The C4–C5 π bond order in isocytosine from energy bounds alone

Isocytosine, C₄H₅N₃O, has the SMILES Nc1nccc(=O)[nH]1, whose order numbers its heavy atoms. It is held planar, with these (y, z) in Å: N1 (−0.98, 2.07), C2 (−0.28, 0.91), N3 (1.04, 0.95), C4 (1.67, −0.25), C5 (1.06, −1.48), C6 (−0.38, −1.56), O7 (−1.10, −2.55), N8 (−0.98, −0.27), H on N1 (−1.99, 2.11), H on N1 (−0.46, 2.93). The other hydrogens lie on the outer bisectors, with C–H = 1.09 Å and N–H = 1.01 Å. Ĥ is the Coulomb Hamiltonian of 10 π electrons (48 more are frozen) in 8 orbitals: π₁² π₂² π₃² π₄² π₅² of Hartree–Fock (RHF) in cc-pVDZ, and the 3 virtual π combinations closest to the STO-3G space. Its rounded integrals define a finite-basis problem, not the continuum one. Energies are in mEh, with totals counted from E(RHF) = −392.650 Eh. The Fock levels are π₁ −635 (30% on N8), π₂ −538 (30% on O7), π₃ −460 (31% on N3), π₄ −431 (46% on N8), π₅ −316 (41% on C5), π₆ 199 (36% on C4), π₇ 255 (30% on C2) and π₈ 425. Percentages are uncertified weights of orbitals on atoms and, below, of vectors in excitations i → a of the RHF determinant (only the largest are listed).

ψ is the lowest of 1176 ¹A′ states (in Cs), and A is the C4–C5 π bond order, ½(u†v + v†u) summed over spin, for their atomic p_x orbitals u and v. Operators are projected on these states. Atomic orbitals are the valence STO-3G functions, projected on the active orbitals and Löwdin-orthogonalized. Enclose ⟨A⟩ in ψ from the concavity of the lowest energy of Ĥ + λA, using a sharp floor under the second level and these trial states, found anew at each λ in fixed orbitals: Ritz vectors in the Hartree–Fock determinant's Krylov spaces. Bounds are rounded outwards. Widths are taken from the printed bounds; other table entries, intermediate steps and diagnostics use unrounded values.

As exceptions, the worked example's bounds on ⟨A⟩, its δ, each λ* and ratios quoted in the text come from the printed numbers. The Ritz bound U is rounded up, and Temple's L down.

Shell by shell, RHF gives 2×0.0336 (π₁) − 2×0.0019 (π₂) + 2×0.1758 (π₃) + 2×0.0207 (π₄) + 2×0.1706 (π₅) ≈ 0.798. A's spectrum lies between A₋ = −1 and A₊ = 1. With ψ as a trial state, the lowest ¹A′ level of Ĥ + λ(A − 0.8) obeys E₀(λ) ≤ E₀(0) + λ(⟨A⟩ − 0.8). So ⟨A⟩ is enclosed by a Ritz bound U ≥ E₀(0) and Temple's L = E − σ²/(β − E) ≤ E₀(±λ), where E and σ are a trial state's mean energy and spread. β is the second level (at λ = 0, 74% π₅ → π₆) rounded down, and is proved by an untimed Cholesky factorization after lifting the lowest state. λ is in mEh.

Krylov 6 (6 functions) has U = −59.239. At λ = 50, L = −61.2151 − 10.307²/(177 + 61.2151) ≈ −61.662, so ⟨A⟩ ≥ 0.8 + (−61.662 + 59.239)/50 ≈ 0.751. At λ = −50, L = −58.7232 − 11.991²/(219 + 58.7232) ≈ −59.241, so ⟨A⟩ ≤ 0.8 + (−59.239 + 59.241)/50 ≈ 0.801.
λ | E | σ | β | L | ⟨A⟩
−200 | −63.788 | 13.6 | 250 | −64.376 | ≤ 0.826
−100 | −59.434 | 12.7 | 233 | −59.985 | ≤ 0.808
−50 | −58.723 | 12.0 | 219 | −59.241 | ≤ 0.801
−20 | −58.872 | 11.4 | 209 | −59.358 | ≤ 0.806
−10 | −59.028 | 11.2 | 205 | −59.503 | ≤ 0.827
0 | −59.240 | 11.0 | 201 | −59.704 | –
10 | −59.510 | 10.8 | 197 | −59.964 | ≥ 0.727
20 | −59.841 | 10.6 | 192 | −60.288 | ≥ 0.747
50 | −61.215 | 10.3 | 177 | −61.662 | ≥ 0.751
100 | −64.921 | 11.0 | 148 | −65.492 | ≥ 0.737
200 | −79.030 | 17.0 | 68 | −80.993 | ≥ 0.691

Summed over excited states, the uncertified curvature −E₀″(0) is χ = 2×0.141²/261 (74% π₅ → π₆) + 2×0.124²/327 (64% π₅ → π₇) + 2×0.0957²/582 (33% π₃ → π₈) + 2×0.0951²/743 (15% π₃ π₅ → π₆²) + … ≈ 0.000583. If the uncertainty δ = U − L(0) = 0.465 and χ stayed constant, ±λ would give a width of 2δ/λ + χλ, which is least, 0.047, at λ* = √(0.930/0.000583) ≈ 40. Of the actual 0.050, rounding aside, about 60% comes from curvature, 28% from the errors of L and the rest from the error of U. Upper bounds E cannot replace L: doing so at λ = ±0.5 would claim [0.77576, 0.77605], and miss the true 0.77619.

For each trial space, trying round λ in a range set by λ*, the excitation gap and A's spread, and with the width in units of 0.0215, the distance from RHF's 0.7977 to the uncertified true 0.7762:
trial | dimension | ms each | δ | λ* | best λ tried | lower | upper | width
RHF | 1 | <0.1 | 280 | 980 | 100, −500 | A₋ | A₊ | 93
Krylov 2 | 2 | 0.9 | 30 | 320 | 100, −200 | 0.32 | 0.96 | 30
Krylov 4 | 4 | 2 | 3.0 | 100 | ±100 | 0.70 | 0.84 | 6.5
Krylov 6 | 6 | 3 | 0.47 | 40 | ±50 | 0.751 | 0.801 | 2.3
Krylov 8 | 8 | 4 | 0.10 | 19 | ±20 | 0.764 | 0.788 | 1.1
Krylov 12 | 12 | 5 | 0.0026 | 3.0 | ±2 | 0.7743 | 0.7781 | 0.18
Krylov 16 | 16 | 7 | 3.5×10⁻⁵ | 0.35 | ±0.5 | 0.77597 | 0.77641 | 0.020

From Krylov 6 to Krylov 16, δ shrinks 13000-fold and the width 110-fold. The RHF value, 0.797734, is first excluded by Krylov 8, and Krylov 16 proves that correlation in this space lowers ⟨A⟩ by 0.02132 to 0.02177. Of the uncertified shift, −0.0215, changes of occupation (chiefly π₃ −0.031, π₅ −0.051, π₆ +0.058, π₇ +0.050 and π₈ +0.032) supply −0.0330. The other 0.0115 is off-diagonal, A_pq times the density matrix, with its largest terms from π₅–π₆ (2×0.145×0.0676 ≈ 0.020), π₃–π₇ (2×0.0789×0.0361 ≈ 0.0057) and π₃–π₅ (2×0.215×(−0.0129) ≈ −0.0055).

Varying N1–C2 (moving its two sides rigidly), with new orbitals, Krylov 16 gives:
N1–C2 | RHF value | β − U | δ | λ | lower | upper
1.20 Å | 0.786 | 266 | 3.1×10⁻⁵ | ±0.5 | 0.76750 | 0.76792
1.35 Å | 0.798 | 260 | 3.5×10⁻⁵ | ±0.5 | 0.77597 | 0.77641
1.50 Å | 0.806 | 257 | 3.7×10⁻⁵ | ±0.5 | 0.78128 | 0.78174
1.60 Å | 0.81 | 256 | 3.8×10⁻⁵ | ±0.5 | 0.78376 | 0.78422

So ⟨A⟩ rises at each step from 1.20 Å to 1.60 Å.